Is there a complete gap above band 1 of an oblique lattice with plane group p2?

An atom in the infinite continuum has H = −∇² + V with

V = 0.8 cos x + 0.4 cos(x − y).

The coordinates are the phases bᵢ·r of the cell's reciprocal basis, so ∇² = ∂x² + 0.5∂x∂y + 1.5∂y², with energies in units of ħ²b₁²/2m. Reciprocal vectors G = (h, j) have integer entries, and |G|² = h² + 0.5hj + 1.5j². Bound Δ = min E₂(k) − max E₁(k), over the whole Brillouin zone of the primitive cell. Γ is the point k = 0.

Bounds are rounded outwards (lower ones down, upper ones up), and squared distances are rounded up. Percentages and bounds on Δ come from the printed numbers, unless marked “before rounding” or “by slope”.

Term by term, V ≥ v = −(0.8×1 + 0.4×1) = −1.2. Treated as separate oscillators (uncertified), the wells give Δ ≈ 0.87.

well at (in units of π) | per primitive cell | V | curvatures κ | quanta √(2κ) | lowest level
(1, 0) | 1 | −1.20 | 0.376, 1.22 | 0.867, 1.56 | 0.01

Symmetry and time reversal leave 1/2 of the zone, a polygon with corners (3/23, −12/23), (−3/23, 12/23), (14/23, −10/23), (9/23, 10/23) and (9/23, −13/23), where |k|² ≤ 12/23. Plane waves up to a cutoff give upper bounds. On the rest H(k) ≥ d(G) = (|G| − |k|max)² − 1.2. If every d exceeds 0.9, subtracting Σ V|G⟩⟨G|V/(d − 0.9) over them (Schur) gives a lower matrix, whose levels below 0.9 are lower bounds at every k. Where a coarse search puts the edges, the two matrices give:

G² up to | waves | least d | E₁ at (1/2, −1/2) | E₂ at (0, 1/2)
4.5 | 13 | (√6 − 0.722)² − 1.2 ≈ 1.8 | [−0.056, −0.041] | [0.183, 0.210]
9 | 27 | (√12 − 0.722)² − 1.2 ≈ 6.3 | [−0.04730, −0.04700] | [0.201544, 0.201569]
18 | 51 | (√19.5 − 0.722)² − 1.2 ≈ 12.4 | [−0.047208, −0.047207] | [0.201553, 0.201554]

With 51 waves, the symmetry points and corners show that Δ ≤ 0.202 + 0.048 = 0.25:

k | levels for V = 0 | E₁ | E₂
Γ | 0, 1 (×2) | [−0.304, −0.303] | [0.845, 0.846]
(1/2, 0) | 1/4 (×2) | [−0.261, −0.260] | [0.498, 0.499]
(0, 1/2) | 3/8 (×2) | [−0.059, −0.058] | [0.201, 0.202]
(1/2, −1/2) | 1/2 (×2) | [−0.048, −0.047] | [0.271, 0.272]
(3/23, −12/23) | 9/23 (×2) | [−0.058, −0.057] | [0.211, 0.212]
(14/23, −10/23) | 12/23 (×3) | [−0.062, −0.061] | [0.281, 0.282]

In between, use that H(k) − |k|² is affine in k. Cut the domain into six cells and freeze the lowest state of each centre. Its energy is at least E₁ and convex in k, so the corners prove E₁ ≤ 0.088:

corners | top Ritz value there
(0, 0), (−3/23, 12/23), (9/23, 10/23) | −0.247, 0.057, 0.088
(3/23, −12/23), (0, 0), (6/23, −1/23) | 0.068, −0.292, −0.258
(3/23, −12/23), (14/23, −10/23), (6/23, −1/23) | 0.076, 0.033, −0.241
(3/23, −12/23), (14/23, −10/23), (9/23, −13/23) | 0.010, 0.024, −0.040
(6/23, −1/23), (0, 0), (9/23, 10/23) | −0.276, −0.252, 0.074
(6/23, −1/23), (14/23, −10/23), (9/23, 10/23) | −0.246, 0.019, 0.025

For E₂, cut the domain afresh, and in each cell add to the lower matrix a large multiple of the projector on the centre's lowest state. That has rank one, so the least eigenvalue μ is still at most E₂. For any point c, μ − |k − c|² is concave in k, so its least value at the corners bounds the whole cell. With rounded entries this gives E₂ ≥ −0.060:

corners | μ there | c | squared distance to c | least difference
(0, 0), (−3/23, 12/23), (9/23, 10/23) | 0.806, 0.130, 0.227 | (0.03, 0.49) | 0.369, 0.025, 0.126 | 0.101
(3/23, −12/23), (0, 0), (6/23, −1/23) | 0.096, 0.844, 0.612 | (3/23, −12/23) | 0, 0.392, 0.392 | 0.096
(3/23, −12/23), (14/23, −10/23), (6/23, −1/23) | 0.119, 0.268, 0.629 | (0.23, −0.5) | 0.012, 0.163, 0.321 | 0.105
(3/23, −12/23), (14/23, −10/23), (9/23, −13/23) | 0.205, 0.252, 0.260 | (0.33, −0.49) | 0.045, 0.090, 0.010 | 0.160
(6/23, −1/23), (0, 0), (9/23, 10/23) | 0.630, 0.801, 0.203 | (9/23, 10/23) | 0.392, 0.522, 0 | 0.203
(6/23, −1/23), (14/23, −10/23), (9/23, 10/23) | 0.597, 0.225, 0.209 | (0.5, 0.01) | 0.068, 0.285, 0.260 | −0.060

Conversely, E₁ ≥ −0.04720792 at (1/2, −1/2) and E₂ ≤ 0.20155328 at (0, 1/2), so Δ ≤ 0.24876120. The slack is the distance to that, as a share of its size. Now bisect the worst cell repeatedly, each half keeping its parent's bound if that is better. Here the corner values and distances aren't rounded. For comparison, the last column uses only that √(E + 1.2) has slope at most 1 in k, with at least as many cells.

cells | max E₁ ≤ | min E₂ ≥ | Δ ≥ | slack | time | Δ ≥, by slope
3 + 3 | 0.161 | −0.305 | −0.466 | 287% | 13 ms | −2.885
6 + 6 | 0.088 | −0.055 | −0.143 | 157% | 36 ms | −1.705
24 + 24 | 0.002 | 0.181 | 0.179 | 28% | 0.2 s | −0.523
100 + 100 | −0.0452 | 0.2014 | 0.2466 | 0.87% | 0.8 s | 0.004
400 + 400 | −0.04720777 | 0.20155326 | 0.24876103 | 6.8×10⁻⁵% | 3.5 s | 0.176

So 0.24876103 ≤ Δ ≤ 0.24876120, and the gap is complete. Before rounding, the cutoff's uncertainty in the two levels behind the upper bound makes up 75% of this interval. Discarding the cells whose bounds rule them out puts the maximum within 0.003 of (1/2, −1/2) and the minimum within 0.00034 of (0, 1/2), up to symmetry, so the gap is indirect. The oscillator estimate is about 3.5 times the gap.

The same proof at other depths gives:

V scaled by | max E₁ | min E₂ | Δ
0.25 | [0.413, 0.414] | [0.341, 0.342] | [−0.073, −0.071]
0.5 | [0.278, 0.279] | [0.328, 0.329] | [0.049, 0.051]
0.75 | [0.122, 0.123] | [0.272, 0.274] | [0.149, 0.152]
1 | [−0.04720792, −0.04720777] | [0.20155326, 0.20155328] | [0.24876103, 0.24876120]

The gap opens between 0.25 and 0.5 times this depth.